Solvable potentials from below for a Coulomb-plus-linear potential in two dimensions

(a) A particle in two dimensions has H = −∇² + V with V = r/4 − 6/r (ħ²/2m = 1). E₀ < E₁ < … are its levels with angular momentum ℓ = 2. Bound the first levels from below, each by its own solvable potential, and enclose the spacing E₁ − E₀.
(b) As in (a), with V = r − 6/r.
(c) As in (a), with V = 2r − 6/r.

Bounds are rounded outwards (lower ones down, upper ones up). Percentages and bounds on E₁ − E₀ come from the rounded numbers as printed.

(a) Writing ψ = r²e^(2iθ)f(r) makes f a radial function in 6 dimensions, with ∇²f = f″ + 5f′/r and weight r⁵.

By the min–max principle, V ≥ V₀ + C everywhere puts each level at least C above the matching level of V₀. The best V₀ can differ for each n.

Level n = 0. The Coulomb potential V₀ = −20/(3r) has levels eₙ = −400/(9(2n + 5)²). Since
  r(V − V₀ − 13/16) = r²/4 − 13r/16 + 2/3 = (1/4)(r − 13/8)² + 5/768 ≥ 0
min–max gives E₀ ≥ −16/9 + 13/16 = −139/144.

Level n = 1. The Coulomb potential V₀ = −15/(2r) has levels eₙ = −225/(4(2n + 5)²). Since
  r(V − V₀ − 6/5) = r²/4 − 6r/5 + 3/2 = (1/4)(r − 12/5)² + 3/50 ≥ 0
min–max gives E₁ ≥ −225/196 + 6/5 = 51/980.

Level n = 2. The Coulomb potential V₀ = −10/r has levels eₙ = −100/(2n + 5)². Since
  r(V − V₀ − 2) = r²/4 − 2r + 4 = (1/4)(r − 4)² ≥ 0
min–max gives E₂ ≥ −100/81 + 2 = 62/81.

Upper bounds. The eigenvalues of H on any two-dimensional subspace, its Ritz values, lie above E₀ and E₁ in turn. Take φ = r^(2/3) e^(−4r/3) and the orthogonal χ = (r − 11/4)φ. Matrix elements are taken as (g, Hh) = ∫(g′h′ + Vgh). Averaging over the normalized φ², ⟨rⁿ⁺¹⟩/⟨rⁿ⟩ = (3n + 22)/8, so ⟨1/r²⟩ = 4/19, ⟨1/r⟩ = 8/19, ⟨r⟩ = 11/4, ⟨r²⟩ = 275/32 and ⟨r³⟩ = 1925/64. Then
  (φ, Hφ) = ⟨r/4 + 16/9 − 70/(9r) + 4/(9r²)⟩ = 11/16 + 16/9 − 560/171 + 16/171 = −653/912
  (φ, Hχ) = ⟨r²/4 + 157r/144 − 14 + 45/(2r) − 11/(9r²)⟩ = 275/128 + 1727/576 − 14 + 180/19 − 44/171 = 883/2432
  (χ, Hχ) = ⟨r³/4 + 29r²/72 − 10559r/576 + 199/3 − 4675/(72r) + 121/(36r²)⟩ = 1925/256 + 7975/2304 − 116149/2304 + 199/3 − 4675/171 + 121/171 = 1317/4864
  ‖χ‖² = ⟨r² − 11r/2 + 121/16⟩ = 275/32 − 121/8 + 121/16 = 33/32
The Ritz values solve (E + 653/912)(E − 439/1672) = 779689/6099456, so E₀ ≤ −4549/20064 − √((9817/20064)² + 779689/6099456) < −0.83 and E₁ ≤ −4549/20064 + √((9817/20064)² + 779689/6099456) < 0.38.

So −0.97 ≤ E₀ ≤ −0.83 and 0.05 ≤ E₁ ≤ 0.38, which gives 0.88 ≤ E₁ − E₀ ≤ 1.35. Numerically (not certified) the levels are −0.870, 0.364 and 1.184, so the lower bounds −0.97, 0.05 and 0.76 miss by 8.1%, 25% and 34% of the first spacing.

(b) Level n = 0. The Coulomb potential V₀ = −25/(3r) has levels eₙ = −625/(9(2n + 5)²). Since
  r(V − V₀ − 61/20) = r² − 61r/20 + 7/3 = (r − 61/40)² + 37/4800 ≥ 0
min–max gives E₀ ≥ −25/9 + 61/20 = 49/180.

Level n = 1. The Coulomb potential V₀ = −10/r has levels eₙ = −100/(2n + 5)². Since
  r(V − V₀ − 4) = r² − 4r + 4 = (r − 2)² ≥ 0
min–max gives E₁ ≥ −100/49 + 4 = 96/49.

Level n = 2. The Coulomb potential V₀ = −15/r has levels eₙ = −225/(2n + 5)². Since
  r(V − V₀ − 6) = r² − 6r + 9 = (r − 3)² ≥ 0
min–max gives E₂ ≥ −25/9 + 6 = 29/9.

Upper bounds. Take φ = r e^(−2r) and the orthogonal χ = (r − 2)φ. Averaging over the normalized φ², ⟨rⁿ⁺¹⟩/⟨rⁿ⟩ = (n + 8)/4, so ⟨1/r²⟩ = 8/21, ⟨1/r⟩ = 4/7, ⟨r⟩ = 2, ⟨r²⟩ = 9/2 and ⟨r³⟩ = 45/4. Then
  (φ, Hφ) = ⟨r + 4 − 10/r + 1/r²⟩ = 2 + 4 − 40/7 + 8/21 = 2/3
  (φ, Hχ) = ⟨r² + 2r − 20 + 22/r − 2/r²⟩ = 9/2 + 4 − 20 + 88/7 − 16/21 = 13/42
  (χ, Hχ) = ⟨r³ − 26r + 68 − 48/r + 4/r²⟩ = 45/4 − 52 + 68 − 192/7 + 32/21 = 113/84
  ‖χ‖² = ⟨r² − 4r + 4⟩ = 9/2 − 8 + 4 = 1/2
The Ritz values solve (E − 2/3)(E − 113/42) = 169/882, so E₀ ≤ 47/28 − √((85/84)² + 169/882) = 47/28 − √953/28 < 0.58 and E₁ ≤ 47/28 + √((85/84)² + 169/882) = 47/28 + √953/28 < 2.79.

So 0.27 ≤ E₀ ≤ 0.58 and 1.95 ≤ E₁ ≤ 2.79, which gives 1.37 ≤ E₁ − E₀ ≤ 2.52. Numerically (not certified) the levels are 0.542, 2.748 and 4.426, so the lower bounds 0.27, 1.95 and 3.22 miss by 12%, 36% and 55% of the first spacing.

(c) Level n = 0. The Coulomb potential V₀ = −10/r has levels eₙ = −100/(2n + 5)². Since
  r(V − V₀ − 45/8) = 2r² − 45r/8 + 4 = 2(r − 45/32)² + 23/512 ≥ 0
min–max gives E₀ ≥ −4 + 45/8 = 13/8.

Level n = 1. The Coulomb potential V₀ = −15/r has levels eₙ = −225/(2n + 5)². Since
  r(V − V₀ − 42/5) = 2r² − 42r/5 + 9 = 2(r − 21/10)² + 9/50 ≥ 0
min–max gives E₁ ≥ −225/49 + 42/5 = 933/245.

Level n = 2. With the same comparison to V₀ = −15/r, min–max gives E₂ ≥ −25/9 + 42/5 = 253/45.

Upper bounds. Take φ = r^(3/2) e^(−5r/2) and the orthogonal χ = (r − 9/5)φ. Averaging over the normalized φ², ⟨rⁿ⁺¹⟩/⟨rⁿ⟩ = (n + 9)/5, so ⟨1/r²⟩ = 25/56, ⟨1/r⟩ = 5/8, ⟨r⟩ = 9/5, ⟨r²⟩ = 18/5 and ⟨r³⟩ = 198/25. Then
  (φ, Hφ) = ⟨2r + 25/4 − 27/(2r) + 9/(4r²)⟩ = 18/5 + 25/4 − 135/16 + 225/224 = 2707/1120
  (φ, Hχ) = ⟨2r² + 53r/20 − 109/4 + 561/(20r) − 81/(20r²)⟩ = 36/5 + 477/100 − 109/4 + 561/32 − 405/224 = 1241/2800
  (χ, Hχ) = ⟨2r³ − 19r²/20 − 863r/25 + 841/10 − 1431/(25r) + 729/(100r²)⟩ = 396/25 − 171/50 − 7767/125 + 841/10 − 1431/40 + 729/224 = 52177/28000
  ‖χ‖² = ⟨r² − 18r/5 + 81/25⟩ = 18/5 − 162/25 + 81/25 = 9/25
The Ritz values solve (E − 2707/1120)(E − 52177/10080) = 1540081/2822400, so E₀ ≤ 3827/1008 − √((13907/10080)² + 1540081/2822400) < 2.24 and E₁ ≤ 3827/1008 + √((13907/10080)² + 1540081/2822400) < 5.37.

So 1.62 ≤ E₀ ≤ 2.24 and 3.80 ≤ E₁ ≤ 5.37, which gives 1.56 ≤ E₁ − E₀ ≤ 3.75. Numerically (not certified) the levels are 2.129, 5.278 and 7.773, so the lower bounds 1.62, 3.80 and 5.62 miss by 16%, 47% and 68% of the first spacing.